Anisotropic two-photon Rabi model with a Stark term: lowest level of a sector

A doublet (σz = ±1, σ₊ = σ₋† = |↑⟩⟨↓|) couples to an untruncated oscillator a. In units of a's quantum,
H = a†a + 0.5σz − 0.5σz a†a + 0.3(a²σ₊ + a†²σ₋) + 0.4(a†²σ₊ + a²σ₋).
Enclose the lowest energy E among the states that H connects to |0,↑⟩ (no quanta).

Bounds are rounded outwards (lower ones down, upper ones up). Gaps, misses and percentage errors come from the printed numbers.

a²σ₋ annihilates |0,↑⟩, and a†²σ₋ and a†²σ₊ alternately generate |0,↑⟩, |2,↓⟩, |4,↑⟩, |6,↓⟩, |8,↑⟩, …. In this chain d(n) = ⟨n|H|n⟩ and β(n) = ⟨n−1|H|n⟩², counting sites from 0.
|4j,↑⟩: d(2j) = 4j + 0.5 − 0.5(4j) = 2j + 0.5, β(2j) = 0.16(4j)(4j−1).
|4j+2,↓⟩: d(2j+1) = (4j+2) − 0.5 + 0.5(4j+2) = 6j + 2.5, β(2j+1) = 0.09(4j+2)(4j+1).
Thus d = 0.5, 2.5, 2.5, 8.5, 4.5, 14.5, 6.5, 20.5, … and β = 0, 0.18, 1.92, 2.7, 8.96, 8.1, 21.12, 16.38, ….

For any weight q > 0, a link can lower the energy by at most qψ(n)² + (β/q)ψ(n−1)², by a completed square. So H ≥ diag R, with R(n) = d(n) − q(n) − β(n+1)/q(n+1) and q(0) = 0. The weights q(2j) = 0.32(4j) and q(2j+1) = 0.5(4j+2) give
R(2j) = 2j + 0.5 − 0.32(4j) − 0.18(4j+1) = 0.32,
R(2j+1) = 6j + 2.5 − 0.5(4j+2) − 0.5(4j+3) = 2j.
So R = 0.32, 0, 0.32, 2, 0.32, … and E ≥ R(1) = 0.

Now keep sites 0 to 7 exact. For the tail, q(2j) = 0.32(4j) and q(2j+1) = 0.8(4j+2) give
R(2j) = 2j + 0.5 − 0.32(4j) − 0.1125(4j+1) = 0.27j + 0.3875,
R(2j+1) = 6j + 2.5 − 0.8(4j+2) − 0.5(4j+3) = 0.8j − 0.6.
Beyond site 7, R(n) ≥ R(8) = 1.4675 ≥ x = 0.3257, so there the pivots of H − x, eliminated inwards by p(n) = d(n) − x − β(n+1)/p(n+1), are at least q(n). From q(8) = 5.12, rounding down:
p(7): 20.1743 − 38.4/5.12 → 12.6743
p(6): 6.1743 − 16.38/12.6743 → 4.8819
p(5): 14.1743 − 21.12/4.8819 → 9.8481
p(4): 4.1743 − 8.1/9.8481 → 3.3518
p(3): 8.1743 − 8.96/3.3518 → 5.5011
p(2): 2.1743 − 2.7/5.5011 → 1.6834
p(1): 2.1743 − 1.92/1.6834 → 1.0337
p(0): 0.1743 − 0.18/1.0337 → 0.0001
All are positive, so E ≥ 0.3257. The state ψ = (200, −82, 67, −20, 18, −5, 4, −1) has Σψ² = 51979 and Σdψ² = 20000 + 16810 + 11222.5 + 3400 + 1458 + 362.5 + 104 + 20.5 = 53377.5, and the links subtract 2(16400√0.18 + 5494√1.92 + 1340√2.7 + 360√8.96 + 90√8.1 + 20√21.12 + 4√16.38) ≥ 36428.6, so ⟨H⟩ ≤ (53377.5 − 36428.6)/51979 ≤ 0.3261.

The coupling lowers the level by S = d(0) − E ≈ 0.174. Each row is a separate certificate, whose pivots keep more digits than the worked ones.
last site kept | lower (pivots) | upper (chain cut there) | gap/S | time
1 | 0.20 (tail) | 0.42 | 1.3 | 3 ms
3 | 0.317 | 0.339 | 0.13 | 4 ms
5 | 0.3251 | 0.3273 | 0.013 | 3 ms
7 | 0.32584 | 0.32604 | 0.0011 | 5 ms
10 | 0.3259125 | 0.3259163 | 2.2e-5 | 5 ms
13 | 0.325913705 | 0.325913803 | 5.6e-7 | 5 ms
(tail): set by the least R further out.

The bound 0 misses by 187% of S, of which 90.1% is ⟨R⟩ − R(1) and 9.9% the dropped squares. Uncertified, ⟨a†a⟩ ≈ 0.716 and ⟨σz⟩ ≈ 0.725.

Second-order perturbation theory about site 0 gives 0.5 − 0.18/2 ≈ 0.410, which is too high by 48% of S. Fourth order adds (0.18/2²)(0.18/2 − 1.92/2) ≈ −0.039, and the sum, 0.371, is too high by 26% of S. Without the even links (rotating-wave approximation) the lowest level is in the pair |0,↑⟩, |2,↓⟩, at 1.5 − √(1² + 0.18) ≈ 0.4137, which is too high by 50% of S.